Relaxation rate of a kinetically constrained spin chain

In equilibrium the sites of an infinite chain independently hold 0 or 1, with probabilities 1/4 and 3/4. Site i is redrawn at rate 1 in the surroundings 0·01, 0·11, 1·00, 1·01, 1·11 (the dot is site i), and is frozen otherwise. Bound the generator's gap Δ.

All bounds are rounded outwards (lower ones down, upper ones up). The percentage width comes from the printed bounds, as does the percentage after “at least”, which is rounded down.

Minus the generator is H = Σhᵢ, where hᵢ = g(1 − average over site i), and the rate g depends on the context, which is written with a dot for that site. A site with 11 on its right is always mobile, so that string can spread to free any site, and only constants are invariant.

On 2 free sites (in parentheses) between fixed ones, the nonzero blocks of H are
0(00,01)01 (and 6 more with this spectrum): [[3,−3], [−1,1]]/4, eigenvalues 0, 1
0(00,01,10,11)11 (and 1 more with this spectrum): [[6,−3,−3,0], [−1,4,0,−3], [−1,0,4,−3], [0,−1,−1,2]]/4, eigenvalues 0, 1 (×2), 2
1(00,10,11)00: [[3,−3,0], [−1,4,−3], [0,−1,1]]/4, characteristic polynomial x(16x² − 32x + 13), eigenvalues 0, (4 − √3)/4, (4 + √3)/4
1(00,01,10,11)01: [[6,−3,−3,0], [−1,1,0,0], [−1,0,4,−3], [0,0,−1,1]]/4, characteristic polynomial x(x − 1)(4x² − 8x + 1), eigenvalues 0, (2 − √3)/2, 1, (2 + √3)/2

On 3 free sites, the slowest blocks of H are
0(000,001,010,011,100,101,110,111)01: [[3,−3,0,0,0,0,0,0], [−1,4,0,0,0,−3,0,0], [0,0,3,−3,0,0,0,0], [0,0,−1,4,0,0,0,−3], [0,0,0,0,6,−3,−3,0], [0,−1,0,0,−1,2,0,0], [0,0,0,0,−1,0,4,−3], [0,0,0,−1,0,0,−1,2]]/4, characteristic polynomial x(2x − 1)(x − 1)(2x − 3)(8x² − 12x + 1)(8x² − 20x + 9), eigenvalues 0, (3 − √7)/4, 1/2, (5 − √7)/4, 1, …
1(000,001,010,011,100,101,110,111)01: [[6,−3,0,0,−3,0,0,0], [−1,4,0,0,0,−3,0,0], [0,0,3,−3,0,0,0,0], [0,0,−1,4,0,0,0,−3], [−1,0,0,0,7,−3,−3,0], [0,−1,0,0,−1,2,0,0], [0,0,0,0,−1,0,4,−3], [0,0,0,−1,0,0,−1,2]]/4, characteristic polynomial x(x − 1)²(256x⁵ − 1536x⁴ + 3280x³ − 2952x² + 985x − 72), eigenvalues 0, 0.0998, 0.523, 1 (×2), 1.45, …
1(000,010,100,110)10: [[6,−3,−3,0], [−1,1,0,0], [−1,0,4,−3], [0,0,−1,1]]/4, characteristic polynomial x(x − 1)(4x² − 8x + 1), eigenvalues 0, (2 − √3)/2, 1, (2 + √3)/2

Upper bounds. A test function Σₓe^(ikx)uₓ gives Δ ≤ f/S, its Dirichlet form over its variance, per site. Below, [w] is 1 where the string w occurs and 0 elsewhere. For u = [010] at k = π, f sums probability × rate × |change|² over one direction of each move that contributes: 0(1→0)01 9/256 × 1/4 × 1; 01(1→0)0 9/256 × 1/4 × 1; 01(1→0)11 81/1024 × 1/4 × 1. S is the Fourier sum of the covariances at all distances, and both come from unrounded values. The best few distinct bounds from each length of string, with k the best multiple of π/2 or π/3 for each u:
u | mean | covariance at distance 0, 1, … | k | S | f | Δ ≤
[0] | 1/4 | 3/16 | 0 | 3/16 | 153/1024 | 51/64
[01] | 3/16 | 39/256, −9/256 | π | 57/256 | 99/512 | 33/38
[11] | 9/16 | 63/256, 27/256 | 0 | 117/256 | 387/1024 | 43/52
[010] | 3/64 | 183/4096, −9/4096, 27/4096 | π | 255/4096 | 153/4096 | 3/5
[110] | 9/64 | 495/4096, −81/4096, −81/4096 | π/2 | 657/4096 | 495/4096 | 55/73
[0101] | 9/256 | 0.0339, −81/65536, 351/65536, −81/65536 | π | 3249/65536 | 315/8192 | 280/361
[01010] | 9/1024 | 0.00871, −0.0000772, 0.00157, −0.0000772, … | π | 13239/1048576 | 657/65536 | 0.795
[010101] | 27/4096 | 0.00655, −0.0000435, 0.00119, −0.0000435, … | π | 0.00957 | 0.00959 | 1.01
Optimizing u on 2, 3, 7, 9 sites (2, 4, 64, 256 parameters, 0.4 s) gives Δ ≤ 0.785, 0.511, 0.428, 0.424 at k = π.

Lower bounds. Let εₘ be the least nonzero level of m consecutive terms with the worst fixed boundary. Terms more than 2 apart commute, so their products are ≥ 0, and ‖h‖ ≤ 1. Squaring the block and adding its translates, as Knabe did, then gives Δ ≥ (mεₘ − 2²)/(m − 2), which no length below makes positive. More flexibly, a semidefinite program makes Σᵢⱼhᵢhⱼ/(m − |i − j|) − γΣhᵢ/m + Y⊗1 − 1⊗Y ≥ 0 on the block, where Y acts on the excited states of m − 1 terms, within each class of strings that they connect. Over all translates Y cancels and only distant products are missing, so H² ≥ γH and Δ ≥ γ.
m | largest matrix | εₘ ≥ | that boundary | unknowns in Y | γ | seconds
3 | 8 | 0.0885 | 0…01 | 28 | fails (≈ −0.31) | 0.04
4 | 16 | 0.0726 | 0…01 | 159 | 0.0474 | 0.1
5 | 32 | 0.0726 | 0…10 | 721 | 0.165 | 0.5
6 | 64 | 0.0726 | 0…00 | 3049 | 0.165 | 8
7 | 128 | 0.0975 | 0…00 | – | not run | 0.07
8 | 256 | 0.0975 | 0…00 | – | not run | 0.3

What mattered at m = 5. Each version of that inequality is limited by a worst block state (uncertified), whose products at distance 0, 1, … add up to about the best γ, in units of its energy. With Y = 0 it has 5, 10, 42, 43, ≈0% of its energy on successive terms, whereas Y forces equal shares.
version | % of its energy in the leading contexts | products by distance | γ
Y = 0 | 0·01: 50, 1·00: 42, 0·11: 5, 1·01: 3, the rest: <1 | 1.000, −0.834, −0.442, 0.056, ≈0 | none
no products beyond distance 2 | 0·01: 58, 1·00: 24, 1·11: 10, 1·01: 5, the rest: 3 | 1.0000, −0.3419, −0.6540 | 0.00405
full | 1·00: 99, 1·11: 1, the rest: <1 | 1.000, −0.808, −0.044, 0.017, 0.001 | 0.165

So 0.165 ≤ Δ ≤ 0.424, a width of 61% of the upper bound. The level ε₈ ≤ 0.0976, with ≈0, ≈0, <1, 7, 49, 44, ≈0, ≈0% of its energy on successive terms, lies at least 40% below Δ: the ends put it inside the bulk gap.